Ising model on the compressed body-centred tetragonal lattice, with J₁, J₂, J₄, J₅ and J₆

The infinite compressed body-centred tetragonal lattice consists of the integer points (x, y, z) with all three coordinates even or all odd, with metric R² = 2x² + 2y² + z². Each site has a spin σ = ±1, and H = Σ J σᵢσⱼ, counting each pair once, with couplings labelled by symmetry class.

class | R² | example | pairs per site
1 | 4 | (0,0,0) to (0,0,2) | 1
2 | 5 | (0,0,0) to (1,1,1) | 4
4 | 12 | (0,0,0) to (2,0,2) | 4
5 | 13 | (0,0,0) to (1,1,3) | 4
6 | 16 | (0,0,0) to (2,2,0), Δz = 0 | 2

Bound the ground-state energy per site, E₀, for (J₁, J₂, J₄, J₅, J₆) = (3, 1, 1, −1, 1), (4, 3, −1, −1, 1), (3, −1, 1, 1, 1), (6, 5, −1, −3, −1) and (5, −3, 2, −1, −1).

With spatial averages C = ⟨σᵢσⱼ⟩, the energy per site is E = J₁C₁ + 4J₂C₂ + 4J₄C₄ + 4J₅C₅ + 2J₆C₆. An inequality that holds in every state of a small cluster can be averaged over all the cluster's symmetry images. That makes it a linear constraint on these moments in any configuration, periodic or not. Below, a, b, c, … are the values on a cluster's sites, in order, and brackets give the classes of their pairs. Each step adds a constraint that the last optimum violates, and minimizes E again. The steps were picked from a wider search, with the final certificate known.

For (3, 1, 1, −1, 1), E = 3C₁ + 4C₂ + 4C₄ − 4C₅ + 2C₆. Term by term, E ≥ −17 at the moments (C₁, C₂, C₄, C₅, C₆) = (−1, −1, −1, 1, −1).
On the triangle a (0,0,0), b (2,2,0), c (1,1,3) [ac, bc in class 5; ab in 6], ⟨(a+b−c)²⟩ = 3 − 4C₅ + 2C₆ ≥ 1, as the sum is odd, so L₁ = 1 − 2C₅ + C₆ ≥ 0. It was −2 at the last optimum; now linear programming gives E ≥ −13 at (−1, −1, −1, 1, 1).
On the triangle a (0,0,0), b (1,1,1), c (2,0,2) [ab, bc in 2; ac in 4], (a+b+c)² ≥ 1 gives L₂ = 1 + 2C₂ + C₄ ≥ 0. It was −2; now E ≥ −9 at (−1, 0, −1, 1, 1).
On (0,0,−2), (2,0,0), (1,1,1) [bc in 2; ab in 4; ac in 5], (a+b−c)² ≥ 1 gives L₃ = 1 − C₂ + C₄ − C₅ ≥ 0. It was −1, but (−1, 0, −1, 0, −1) still reaches −9.
On (2,0,0), (0,2,0), (0,0,2) [ac, bc in 4; ab in 6], (a+b+c)² ≥ 1 gives L₄ = 1 + 2C₄ + C₆ ≥ 0. It was −2; now E ≥ −41/5 at (−1, −1/5, −3/5, 3/5, 1/5).
On (0,0,0), (1,1,1), (0,0,2) [ac in 1; ab, bc in 2], (a+b+c)² ≥ 1 gives L₅ = 1 + C₁ + 2C₂ ≥ 0. It was −2/5; now E ≥ −7 at (−1, 0, −1/2, 1/2, 0).
On (0,0,−2), (0,0,0), (1,1,1) [ab in 1; bc in 2; ac in 5], (a+b−c)² ≥ 1 gives L₆ = 1 + C₁ − C₂ − C₅ ≥ 0. It was −1/2, but (−3/5, −1/5, −3/5, 3/5, 1/5) still reaches −7.
On a (1,1,−1), b (0,0,0), c (2,2,0), d (2,0,2), e (0,2,2) [ab, ac in 2; bd, be, cd, ce in 4; ad, ae in 5; bc, de in 6], ⟨(b+c+d+e−a)²⟩ = 5 − 4C₂ + 8C₄ − 4C₅ + 4C₆ ≥ 1, so L₇ = 1 − C₂ + 2C₄ − C₅ + C₆ ≥ 0. It was −2/5; now E ≥ −13/2 at (−1/2, −1/4, −1/2, 3/4, 1/2).
The certificate is E + 13/2 = (3/4)L₁ + (1/4)L₂ + (5/4)L₃ + 3L₅ + (5/4)L₇, in which no term is negative. From above, a search of periodic cells suggests σ = −1 only where 3x − z ≡ 0, 2, 6, 12 mod 16 (8-site cell). Per cell 6 of 8, 20 of 32, 24 of 32, 4 of 32 and 4 of 16 pairs are antiparallel, which matches the optimum, so E₀ = −13/2.
Relative to the ordering energy (a uniformly random configuration’s energy minus this one’s), 13/2, the gap went 162%, 100%, 38%, 38%, 26%, 7.7%, 7.7%, 0, and dropping one constraint reopens it to 7.7% (L₁), 7.7% (L₂), 18% (L₅) or 7.7% (L₇). Dropping just L₃ costs nothing. For general couplings the multipliers are (2J₂ + 2J₆ − J₁ − 4J₄ − 6J₅)/4 on L₁, (6J₂ + 4J₄ − 3J₁ − 2J₅ − 2J₆)/4 on L₂, (J₁ − 2J₂ + 4J₄ − 10J₅ − 10J₆)/4 on L₃, J₁ on L₅ and (J₁ − 2J₂ + 4J₄ + 6J₅ + 6J₆)/4 on L₇. Varying J₆ alone, the proof holds for 1/6 ≤ J₆ ≤ 3/2. Below 1/6 the structure is beaten by σ = −1 only where z ≡ 0 mod 3 (3-site cell), with moments (−1/3, −1/3, −1/3, 1, 1). Above 3/2 it is beaten by σ = −1 only where x − z ≡ 0 mod 4 (2-site cell), with moments (−1, 0, 0, 0, −1).

For (4, 3, −1, −1, 1), E = 4C₁ + 12C₂ − 4C₄ − 4C₅ + 2C₆. With L₁ to L₇, E ≥ −14 at (1, −1, 1, 1, 1).
On the sites of L₃, (b+c−a)² ≥ 1 gives L₈ = 1 + C₂ − C₄ − C₅ ≥ 0. It was −2; now E ≥ −10 at (−1, 0, 1, 0, −1).
On the sites of L₄, (a+b−c)² ≥ 1 gives L₉ = 1 − 2C₄ + C₆ ≥ 0. It was −2; now E ≥ −46/5 at (1/5, −3/5, 1/5, 1/5, −3/5).
On (0,0,0), (2,2,0), (1,1,1) [ac, bc in 2; ab in 6], (a+b+c)² ≥ 1 gives L₁₀ = 1 + 2C₂ + C₆ ≥ 0. It was −4/5; now E ≥ −26/3 at (−1/3, −1/3, 1/3, 1/3, −1/3).
On the sites of L₇, ⟨(a+b+c−d−e)²⟩ = 5 + 4C₂ − 8C₄ − 4C₅ + 4C₆ ≥ 1, so L₁₁ = 1 + C₂ − 2C₄ − C₅ + C₆ ≥ 0. It was −2/3; now E ≥ −8 at (0, −1/2, 0, 1/2, 0).
The certificate is E + 8 = (1/2)L₁ + (1/2)L₂ + 4L₅ + (3/2)L₈ + (3/2)L₁₁. Take σ = −1 only where 3x − z ≡ 0, 2 mod 8 (4-site cell). Per cell 2 of 4, 12 of 16, 8 of 16, 4 of 16 and 4 of 8 pairs are antiparallel, which matches the optimum, so E₀ = −8.
Relative to the ordering energy, 8, the gap went 75%, 25%, 15%, 8.3%, 0, and dropping one constraint reopens it to 5.0% (L₁), 75% (L₅), 15% (L₈) or 8.3% (L₁₁). Dropping just L₂ costs nothing. The simpler choice of σ = −1 only where x ≡ 0 mod 2 (2-site cell) has moments (1, −1, 1, −1, 1), so the certificate's nonzero term is L₁ = 4, and it lies (1/2)·4 = 2 above the lower bound.

For (3, −1, 1, 1, 1), E = 3C₁ − 4C₂ + 4C₄ + 4C₅ + 2C₆. With L₁ to L₁₁, E ≥ −13 at (−1, 1, −1, −1, 1).
On the sites of L₂, (a−b+c)² ≥ 1 gives L₁₂ = 1 − 2C₂ + C₄ ≥ 0. It was −2; now E ≥ −11 at (−1, 1/2, 0, −1, −1).
On the sites of L₁, (a+b+c)² ≥ 1 gives L₁₃ = 1 + 2C₅ + C₆ ≥ 0. It was −2; now E ≥ −9 at (−1, 0, −1, −1, 1).
On the sites of L₆, (a+b+c)² ≥ 1 gives L₁₄ = 1 + C₁ + C₂ + C₅ ≥ 0. It was −1; now E ≥ −23/3 at (−1, 1/3, −1/3, −1/3, −1/3).
On the sites of L₅, (a−b+c)² ≥ 1 gives L₁₅ = 1 + C₁ − 2C₂ ≥ 0. It was −2/3; now E ≥ −7 at (−3/5, 1/5, −3/5, −3/5, 1/5).
On the sites of L₇, ⟨(a+b+c+d+e)²⟩ = 5 + 4C₂ + 8C₄ + 4C₅ + 4C₆ ≥ 1, so L₁₆ = 1 + C₂ + 2C₄ + C₅ + C₆ ≥ 0. It was −2/5; now E ≥ −13/2 at (−1/2, 1/4, −1/2, −3/4, 1/2).
The certificate is E + 13/2 = (3/2)L₁₂ + (3/4)L₁₃ + (5/4)L₁₄ + (7/4)L₁₅ + (5/4)L₁₆. Take σ = −1 only where x + 3z ≡ 0, 2, 4, 6 mod 16 (8-site cell). Per cell 6 of 8, 12 of 32, 24 of 32, 28 of 32 and 4 of 16 pairs are antiparallel, which matches the optimum, so E₀ = −13/2.
Relative to the ordering energy, 13/2, the gap went 100%, 69%, 38%, 18%, 7.7%, 0, and dropping one constraint reopens it to 7.7% (L₁₂), 7.7% (L₁₃), 7.7% (L₁₄), 18% (L₁₅) or 7.7% (L₁₆). For general couplings the multipliers are (4J₄ + 6J₅ − J₁ − 2J₂ − 6J₆)/2 on L₁₂, (6J₅ + 2J₆ − J₁ − 2J₂ − 4J₄)/4 on L₁₃, (J₁ + 2J₂ + 4J₄ + 10J₅ − 10J₆)/4 on L₁₄, (3J₁ − 2J₂ − 4J₄ − 10J₅ + 10J₆)/4 on L₁₅ and (J₁ + 2J₂ + 4J₄ − 6J₅ + 6J₆)/4 on L₁₆. Varying J₂ alone, the proof holds for −7/2 ≤ J₂ ≤ 1/2. Below −7/2 the structure is beaten by σ = −1 only where z ≡ 0, 1, 2 mod 6 (6-site cell), with moments (−1/3, 1/3, −1/3, −1, 1). Above 1/2 it is beaten by σ = −1 only where z ≡ 0, 1 mod 4 (4-site cell), with moments (−1, 0, −1, 0, 1).

For (6, 5, −1, −3, −1), E = 6C₁ + 20C₂ − 4C₄ − 12C₅ − 2C₆. With L₁ to L₁₆, E ≥ −64/3 at (−1/3, −1/3, −1/3, 1, 1).
The certificate is E + 64/3 = (4/3)L₂ + 6L₅ + (16/3)L₈ + (20/3)(1 − C₅) + 2(1 − C₆). Take σ = −1 only where z ≡ 0 mod 3 (3-site cell). Per cell 2 of 3, 8 of 12, 8 of 12, 0 of 12 and 0 of 6 pairs are antiparallel, which matches the optimum, so E₀ = −64/3.
Relative to the ordering energy, 64/3, dropping one constraint reopens the gap to 13% (L₂), 13% (L₅) or 20% (L₈). As C₂ = −1/3 + (1/3)L₂ + (1/3)L₈ − (1/3)(1 − C₅), any configuration within ε of E₀ has −1/3 − (1/20)ε ≤ C₂ ≤ −1/3 + (1/4)ε.

For (5, −3, 2, −1, −1), E = 5C₁ − 12C₂ + 8C₄ − 4C₅ − 2C₆. With L₁ to L₁₆, E ≥ −15 at (−1, 0, −1, 0, 1).
The certificate is E + 15 = 4L₃ + 4L₁₂ + 5(1 + C₁) + 2(1 − C₆). Take σ = −1 only where z ≡ 0, 1 mod 4 (4-site cell). Per cell 4 of 4, 8 of 16, 16 of 16, 8 of 16 and 0 of 8 pairs are antiparallel, which matches the optimum, so E₀ = −15.
The simpler choice of σ = −1 only where z ≡ 0 mod 3 (3-site cell) has moments (−1/3, −1/3, −1/3, 1, 1), so the certificate's nonzero terms are L₁₂ = 4/3 and 1 + C₁ = 2/3, and it lies 4·(4/3) + 5·(2/3) = 26/3 above the lower bound.

The searches whose results were kept took 1 s.